A two-dimensional donor in a disc with a magnetic field: hypervirial bounds

In effective atomic units, H = ½(−i∇ + A)² − 2/r acts in the 2D continuum region r < 1.5, with ψ = 0 at r = 1.5. The vector potential A_φ = r describes a uniform field B = 2. States go as e^(imφ). Use moments of the density to locate E, the second level with m = −2, and its force on the wall at r = R = 1.5, meaning −∂E/∂R at fixed potential. Levels are counted within that sector.

Bounds, including intermediate ones, are rounded outwards (lower ones down, upper ones up). Gaps come from the printed numbers.

Here ½(m/r + A_φ)² = 2/r² − 2 + ½r². With r = 1.5x and e = 4.5E, u = √r × (radial function) obeys −u″ + Qu = eu, where Q = (15/4)/x² − 6/x − 9 + (81/16)x². Let ∫u² dx = 1 and w = u′(1)². For g(0) = 0, the commutator with g∂ + ∂g gives ⟨Dg⟩ = g(1)w, where Dg = ½g‴ + 2(e − Q)g′ − Q′g. So
  g = x: w = 2e + 6⟨1/x⟩ + 18 − (81/4)⟨x²⟩
  g = x²: w = 4e⟨x⟩ − (15/2)⟨1/x⟩ + 18 + 36⟨x⟩ − (243/8)⟨x³⟩
  g = x³: w = 6e⟨x²⟩ − 12 + 30⟨x⟩ + 54⟨x²⟩ − (81/2)⟨x⁴⟩
  g = x⁴: w = 8e⟨x³⟩ − (21/2)⟨x⟩ + 42⟨x²⟩ + 72⟨x³⟩ − (405/8)⟨x⁵⟩
  g = x⁵: w = 10e⟨x⁴⟩ + 54⟨x³⟩ + 90⟨x⁴⟩ − (243/4)⟨x⁶⟩
  g = x⁶: w = 12e⟨x⁵⟩ + (45/2)⟨x³⟩ + 66⟨x⁴⟩ + 108⟨x⁵⟩ − (567/8)⟨x⁷⟩
  g = x⁷: w = 14e⟨x⁶⟩ + 60⟨x⁴⟩ + 78⟨x⁵⟩ + 126⟨x⁶⟩ − 81⟨x⁸⟩
  g = x⁸: w = 16e⟨x⁷⟩ + (231/2)⟨x⁵⟩ + 90⟨x⁶⟩ + 144⟨x⁷⟩ − (729/8)⟨x⁹⟩
If Dg > 0 inside and g(1) ≤ 0, the two sides have opposite signs, so no level has that e. Dg is linear in e, so checking two energies excludes all between. The windows below are placed knowing the levels, from local-energy bounds.

g = x − 9x² + 136x³ − 1056x⁴ + 3216x⁵ − 4520x⁶ + 2983x⁷ − 751x⁸ has g(1) = 0 and
  x·Dg = e(2x − 36x² + 816x³ − 8448x⁴ + 32160x⁵ − 54240x⁶ + 41762x⁷ − 12016x⁸) + 147/2 − 1776x + 14844x² − (148113/4)x³ − (30357/8)x⁴ + 164592x⁵ − (577533/2)x⁶ + 112896x⁷ + 212211x⁸ − 241623x⁹ + (547479/8)x¹⁰.
At e = 19 that is 147/2 − 1738x + 14160x² − (86097/4)x³ − (1314453/8)x⁴ + 775632x⁵ − (2638653/2)x⁶ + 906374x⁷ − 16093x⁸ − 241623x⁹ + (547479/8)x¹⁰, which stays above 1.2 on 0 < x < 1, coming closest near x = 0.73.
At e = 28 that is 147/2 − 1720x + 13836x² − (56721/4)x³ − (1922709/8)x⁴ + 1065072x⁵ − (3614973/2)x⁶ + 1282232x⁷ − 124237x⁸ − 241623x⁹ + (547479/8)x¹⁰, which stays above 2.2 on 0 < x < 1, coming closest near x = 0.37.
This excludes 19 ≤ e ≤ 28.

g = 2x − 37x² + 324x³ − 1567x⁴ + 4284x⁵ − 6757x⁶ + 6096x⁷ − 2924x⁸ + 579x⁹ has g(1) = 0 and
  x·Dg = e(4x − 148x² + 1944x³ − 12536x⁴ + 42840x⁵ − 81084x⁶ + 85344x⁷ − 46784x⁸ + 10422x⁹) + 579/2 − 4518x + (49683/2)x² − (96717/2)x³ − (259173/8)x⁴ + 292236x⁵ − (4101285/8)x⁶ + 355851x⁷ + (935235/8)x⁸ − 399978x⁹ + (532899/2)x¹⁰ − (234495/4)x¹¹.
At e = 32 that is 579/2 − 4390x + (40211/2)x² + (27699/2)x³ − (3468389/8)x⁴ + 1663116x⁵ − (24858789/8)x⁶ + 3086859x⁷ − (11041469/8)x⁸ − 66474x⁹ + (532899/2)x¹⁰ − (234495/4)x¹¹, which stays above 0.94 on 0 < x < 1, coming closest near x = 0.44.
At e = 38 that is 579/2 − 4366x + (38435/2)x² + (51027/2)x³ − (4070117/8)x⁴ + 1920156x⁵ − (28750821/8)x⁶ + 3598923x⁷ − (13287101/8)x⁸ − 3942x⁹ + (532899/2)x¹⁰ − (234495/4)x¹¹, which stays above 0.15 on 0 < x < 1, coming closest near x = 0.76.
This excludes 32 ≤ e ≤ 38.

Local-energy bounds show that the second level is the only one between e = 38 and 82, with the next Δ ≈ 62.3 higher. For each degree of g, linear programs extend chains of excluded windows inwards from those two values until the steps become small, each aimed part of the way to the known level and checked exactly. On what is left, any g with g(1) = 1 puts w between the extremes of Dg.
degree | new windows | e ≥ | e ≤ | gap/Δ | w ≥ | w ≤ | seconds
4 | 0 | 38 | 82 | 0.71 | – | – | 0.05
6 | 0 | 38 | 82 | 0.71 | – | – | 0.07
8 | 0 | 38 | 82 | 0.71 | – | – | 0.09
10 | 3 | 45 | 82 | 0.59 | – | – | 0.2
12 | 16 | 49.3 | 52.3 | 0.048 | 122.8 | 128.7 | 0.6
14 | 12 | 50.33 | 50.67 | 0.0055 | 124.77 | 125.44 | 0.6
16 | 14 | 50.461 | 50.488 | 4.3e-4 | 125.023 | 125.076 | 1
The best of these give 11.2135 ≤ E ≤ 11.2196, and the force w/(2R³) = w/6.75 lies between 18.5219 and 18.5298.

The eigenfunction has e ≈ 50.5, ⟨1/x⟩ ≈ 2.232, ⟨x⟩ ≈ 0.5536 and ⟨x²⟩ ≈ 0.3602 (uncertified), so the first relation reads w ≈ 101.0 + 13.4 + 18.0 − 7.3 ≈ 125.